Bound states of a waveguide junction with four leads

· · · · ↑ · · ·
· A · B C · · ↑
← D E F · · G H
· · I J K L M ·
N O P · · Q · ·
· · ↓ · · · · ·

The lettered columns are 1, 3, 1, 1, 1, 3, 3 and 2 wide, and the rows, from the top, 3, 2, 3 and 2 high. Each arrow continues its row or column to infinity. With hard walls, bound the eigenvalues λₙ of −∇² below the continuum.

Bounds are rounded outwards (lower ones down, upper ones up). Gaps and binding energies come from the printed numbers.

The leads are 1 and 2 wide, so the continuum's edge is π²/4 = 2.467401. Hersch's method gives each shared border its own number p, and adds p∫ψ² over that border to the energy on one side and −p∫ψ² on the other, which changes nothing in total. Each piece then separates into intervals with these Robin coefficients at their ends (∞ at walls), and λ₁ is at least the lowest piece's level. The table gives each interval's two coefficients and its ground state, with rounded constants and coordinates measured within the piece, and adds up the exact levels, each rounded down.

piece | x ends: ground state | y ends: ground state | level ≥
A | (∞, ∞): sin(πx/3) | (−0.6, ∞): sinh(0.560(3−y)) | 1.096 − 0.314 = 0.782
B | (∞, 1): sin(2.03x) | (−1.8, ∞): sinh(1.80(3−y)) | 4.115 − 3.240 = 0.875
C | (−1, ∞): (1−x) | (∞, 3.02): sin(0.946y) | 0.894
D | (1.32, −0.6): sinh(0.586x + 0.48) | (∞, 0.6): sin(1.05y) | −0.344 + 1.093 = 0.749
E | (0.6, −0.2): cos(0.497x − 0.88) | (−0.1, ∞): sin(0.716(2−y)) | 0.246 + 0.512 = 0.758
F | (0.2, ∞): sin(1.69(1−x)) | (−1.4, 1.8): sinh(1.40(2−y) + 1.0) | 2.851 − 1.957 = 0.894
G | (∞, 0.9): sin(0.804x) | (−0.4, ∞): sin(0.380(2−y)) | 0.646 + 0.144 = 0.790
H | (−0.9, ∞): sinh(0.839(2−x)) | (∞, 1.32): sin(1.20y) | −0.705 + 1.443 = 0.738
I | (∞, −0.8): sin(0.759x) | (1.9, 0.1): sin(0.503y + 0.26) | 0.576 + 0.252 = 0.828
J | (0.8, −0.4): sin(0.266x + 0.32) | (∞, 1.4): sin(0.863y) | 0.070 + 0.744 = 0.814
K | (0.4, −0.5): cosh(0.557x + 0.90) | (∞, ∞): sin(πy/3) | −0.311 + 1.096 = 0.785
L | (0.5, 0): cos(0.329(3−x)) | (0.7, ∞): sin(0.770(3−y)) | 0.108 + 0.592 = 0.700
M | (0, ∞): cos(πx/6) | (∞, 0.4): sin(0.697y) | 0.274 + 0.486 = 0.760
N | (∞, −1.5): sinh(1.29x) | (∞, ∞): sin(πy/2) | −1.659 + 2.467 = 0.808
O | (1.5, −1.3): sinh(1.30x + 1.3) | (∞, ∞): sin(πy/2) | −1.690 + 2.467 = 0.777
P | (1.3, ∞): sin(2.12(1−x)) | (3.02, −1.9): sinh(1.90y + 0.74) | 4.497 − 3.609 = 0.888
Q | (∞, ∞): sin(πx/3) | (∞, −0.7): sinh(0.570y) | 1.096 − 0.326 = 0.770

The leads at D and H, with p = −1.32, have π²/4 − 1.32² ≥ 0.725 and the leads at C and P, with p = −3.02, have π² − 3.02² ≥ 0.749. So λ₁ ≥ 0.700.

Cutting off a lead 1.5 widths down with a Robin wall of coefficient κ leaves a tail that costs at least its threshold minus κ². So λₙ is at least the smaller of that and the cut region's n-th level, which finite elements bound by Lehmann–Goerisch. The same functions, with tails that decay at the rate κ, give upper bounds. Binding is the edge minus the upper bound.

n | widest lead's κ | lower | upper | binding/edge | gap/binding
1 | 1.262 | 0.873961 | 0.873972 | 64.6% | 0.00069%
2 | 1.117 | 1.21762 | 1.21764 | 50.7% | 0.0016%
3 | 1.076 | 1.30880 | 1.30883 | 47.0% | 0.0026%
4 | 0.933 | 1.59658 | 1.59661 | 35.3% | 0.0034%
5 | 0.6608 | 2.03055 | 2.03064 | 17.7% | 0.021%
6 | 0.4631 | 2.25286 | 2.25288 | 8.69% | 0.0093%
7 | 0.2468 | 2.40642 | 2.40644 | 2.47% | 0.033%
8 | 0.1039 | 2.456558 | 2.456585 | 0.44% | 0.25%

Neumann cuts at the arrows' tails (Robin ones in narrower leads) leave level 9 at or above 2.640, so exactly eight levels lie below the edge. The maps give the trial probabilities in percent (uncertified), with the sign of ψ, or ± where both signs matter.

n = 1, with under 1% in the leads:
 · <1  · <1 <1  ·  ·  ·
 · <1 <1 <1  ·  ·  3 <1
 ·  · <1  2  6 58 23  ·
<1 <1 <1  ·  ·  8  ·  ·

n = 2, with under 1% in the leads:
  ·  −1   ·  <1  <1   ·   ·   ·
  ·  −1  <1  <1   ·   · +17  +1
  ·   ·  −1  −6 −10 ±17 +43   ·
 <1  <1  <1   ·   ·  −3   ·   ·

n = 3, with 2% in the leads:
  · +49   ·  <1  <1   ·   ·   ·
  · +45  +2  <1   ·   ·  <1  <1
  ·   ·  <1  <1  <1  −1  +1   ·
 <1  <1  <1   ·   ·  <1   ·   ·

n = 4, with under 1% in the leads:
  ·  −1   ·  <1  <1   ·   ·   ·
  ·  ±1  +2  +2   ·   ·  +8  +1
  ·   ·  +9 +29 +18 ±16  ±6   ·
 <1  <1  <1   ·   ·  −7   ·   ·

n = 5, with 4% in the leads (rounding makes the sum 99%):
  ·  +1   ·  <1  <1   ·   ·   ·
  ·  <1  −1  −1   ·   · +32 +16
  ·   ·  −1  −2  <1 ±11 ±21   ·
 <1  <1  <1   ·   ·  +9   ·   ·

n = 6, with 2% in the leads:
  · +36   ·  <1  <1   ·   ·   ·
  · −19 −15  −6   ·   ·  <1  <1
  ·   ·  −2  ±2  +3  ±7  <1   ·
 <1  <1  <1   ·   ·  −8   ·   ·

n = 7, with 15% in the leads:
  · +11   ·  <1  <1   ·   ·   ·
  ·  −9  +1  +1   ·   ·  ±1  −4
  ·   ·  +2  +3  −1 ±22  ±3   ·
 <1  <1  <1   ·   · +27   ·   ·

n = 8, with 60% in the leads:
  ·  +3   ·  <1  <1   ·   ·   ·
  ·  ±5  +2  +1   ·   ·  ±3 +12
  ·   ·  +1  +1  −1  ±6  ±4   ·
 <1  <1  <1   ·   ·  −1   ·   ·